Handy–Bessis bounds for a symmetric top in the potential 30 cos θ + 5 cos²θ, with M = 3 and K = 1

A symmetric top, whose axis is at an angle θ to a field, has H = J² + V with V = 30 cos θ + 5 cos²θ. Energies are in units of the rotational constant B, and leave out the constant (A − B)K². The angular momentum is M = 3 about the field and K = 1 about the axis, and J is not truncated. Bound the lowest level of this sector, E₀.

Bounds, including derived ones, are rounded outwards (lower ones down, upper ones up). Widths and widening factors come from the printed numbers.

Let z = cos θ, with a prime for d/dz. The lowest state has no node, so μₜ = ∫zᵗ Gψ dz, with G = (1 − z) (1 + z)², are the moments of a positive measure. For a test function Gh, (H − E)Gh = GR with
  R = (z² − 1)h″ + (8z − 2)h′ + (5z² + 30z + 12 − E)h.
At E = E₀, ∫GRψ dz = 0. Taking h = zᵗ gives
  5μₜ₊₂ + 30μₜ₊₁ + [(t + 3)(t + 4) − E]μₜ − 2tμₜ₋₁ − t(t − 1)μₜ₋₂ = 0
With μ₀ = 1, in terms of E and μ₁,
  μ₂ = −2.4 + 0.2E − 6μ₁
  μ₃ = 14.8 − 1.2E + 32μ₁ + 0.2Eμ₁
  μ₄ = −74 + 5.52E + 0.04E² − 155.2μ₁ − 2.4Eμ₁
  μ₅ = 316.8 − 19.84E − 0.48E² + 656.4μ₁ + 19.12Eμ₁ + 0.04E²μ₁
  μ₆ = −1054.08 + 40.976E + 3.536E² + 0.008E³ − 2163.36μ₁ − 118.56Eμ₁ − 0.72E²μ₁

Their Hankel matrix must be positive, also when weighted by 1 − z². For instance,
  μ₂ − μ₁² = −2.4 + 0.2E − 6μ₁ − μ₁² ≥ 0
  μ₂μ₄ − μ₃² = −41.44 + 7.472E − 0.432E² + 0.008E³ − 130.72μ₁ + 12.48Eμ₁ − 0.24E²μ₁ − 92.8μ₁² + 1.6Eμ₁² − 0.04E²μ₁² ≥ 0
Where that fails, some h has R > 0, which the integral above forbids at E₀. At E = 9.1,
  h = z⁴ − 1.5z³ + 1.8z² − 1.3z + 0.45
  h′ = 4z³ − 4.5z² + 3.6z − 1.3
  h″ = 12z² − 9z + 3.6
  R = 5z⁶ + 22.5z⁵ + 10.9z⁴ − 9.85z³ − 2.13z² + 1.13z + 0.305
R is positive for −1 < z < 1, with minimum 0.065 at z ≈ −0.256. As h > 0 too, the local energy E + R/h exceeds E, and E₀ > 9.1 (Barta).
At E = 9.54,
  h = z⁶ − 6z⁵ + 19.6z⁴ − 39.7z³ + 50.2z² − 36.23z + 11.39
  h′ = 6z⁵ − 30z⁴ + 78.4z³ − 119.1z² + 100.4z − 36.23
  h″ = 30z⁴ − 120z³ + 235.2z² − 238.2z + 100.4
  R = 5z⁸ − 1.54z⁶ + 2.74z⁵ + 0.616z⁴ − 0.612z³ + 0.142z² + 0.1342z + 0.0794
R is positive for −1 < z < 1, with minimum 0.055 at z ≈ −0.663. Also h > 0, so E₀ > 9.54.
At E = 16,
  h = −z² + 2z − 0.7
  h′ = −2z + 2
  h″ = −2
  R = −5z⁴ − 20z³ + 42.5z² − 9z + 0.8
R is positive for −1 < z < 1, with minimum 0.30 at z ≈ 0.116. Here h changes sign at z ≈ 0.452. Kept only where h < 0, so that hR < 0, the test function is a trial state of energy below E, so E₀ < 16.
At E = 9.8,
  h = −z⁴ + 2.6z³ − 3z² + 2.2z − 0.66
  h′ = −4z³ + 7.8z² − 6z + 2.2
  h″ = −12z² + 15.6z − 6
  R = −5z⁶ − 17z⁵ + 16.8z⁴ + 12.72z³ − 1.5z² − 0.96z + 0.148
R is positive for −1 < z < 1, with minimum 0.015 at z ≈ 0.178. Here h changes sign at z ≈ 0.578, so E₀ < 9.8.
The table has the best bounds found as more moments are used, each with an exactly checked h. Diagonalization guides the search for E. The interval's width is relative to the first excitation energy in this sector, E₁ − E₀ ≈ 12.7.

moments up to | matrix size | E₀ | width | seconds
z² | 2 | [−13.1, 47.1] | 4.7 | 0.02
z⁴ | 3 | [3.1, 14.4] | 0.89 | 0.02
z⁶ | 4 | [9.25, 9.74] | 0.039 | 0.03
z⁸ | 5 | [9.54435, 9.5451] | 5.9×10⁻⁵ | 0.04
z¹⁰ | 6 | [9.544473, 9.544517] | 3.5×10⁻⁶ | 0.03
z¹² | 7 | [9.5444939, 9.5444942] | 2.4×10⁻⁸ | 0.04

With moments up to z⁶: leaving out the matrix weighted by 1 − z² widens the interval to [8.2, 10.5], by a factor of 4.7.

Perturbation theory about the free top multiplies its lowest state by 1 + h₁ + h₂ + …, with
  h₁ = (−70z − 5z²)/18
  h₂ = (−160z + 142960z² + 19980z³ + 675z⁴)/21384
Its partial sums, of the terms as rounded, compare with the best bounds on E₀ as follows.

order | energy term | sum | (sum − nearer bound)/(E₁ − E₀)
0 and 1 | 61/3 ≈ 20.333 | 20.333 | 0.85
2 | −11900/891 ≈ −13.356 | 6.977 | −0.20
3 | ≈ −2.923 | 4.054 | −0.43
4 | ≈ 7.481 | 11.535 | 0.16
5 | ≈ 6.536 | 18.071 | 0.67
6 | ≈ −9.175 | 8.896 | −0.051

Let E* be the lowest level for M = 4. With test functions (1 − z)^(3/2) (1 + z)^(5/2) h,
  R = (z² − 1)h″ + (10z − 2)h′ + (5z² + 30z + 20 − E)h
  5μₜ₊₂ + 30μₜ₊₁ + [(t + 4)(t + 5) − E]μₜ − 2tμₜ₋₁ − t(t − 1)μₜ₋₂ = 0
  μ₂ = −4 + 0.2E − 6μ₁
  μ₃ = 24.4 − 1.2E + 30μ₁ + 0.2Eμ₁
  μ₄ = −112.4 + 4.72E + 0.04E² − 128.8μ₁ − 2.4Eμ₁
At E = 18.8,
  h = z⁴ − 2z³ + 2.8z² − 2.34z + 0.873
  h′ = 4z³ − 6z² + 5.6z − 2.34
  h″ = 12z² − 12z + 5.6
  R = 5z⁶ + 20z⁵ + 7.2z⁴ − 10.1z³ − 0.875z² + 0.782z + 0.1276
R is positive for −1 < z < 1, with minimum 0.021 at z ≈ −0.185. Also h > 0, so E* > 18.8.
At E = 19.1,
  h = −z⁴ + 3z³ − 4.3z² + 3.65z − 1.315
  h′ = −4z³ + 9z² − 8.6z + 3.65
  h″ = −12z² + 18z − 8.6
  R = −5z⁶ − 15z⁵ + 15.6z⁴ + 7.95z³ − 1.545z² − 0.465z + 0.1165
R is positive for −1 < z < 1, with minimum 0.042 at z ≈ 0.177. Here h changes sign at z ≈ 0.847, so E* < 19.1.
Moments up to z¹² put E* in [18.9768576, 18.9768578], and E* − E₀ in [9.4323634, 9.4323639].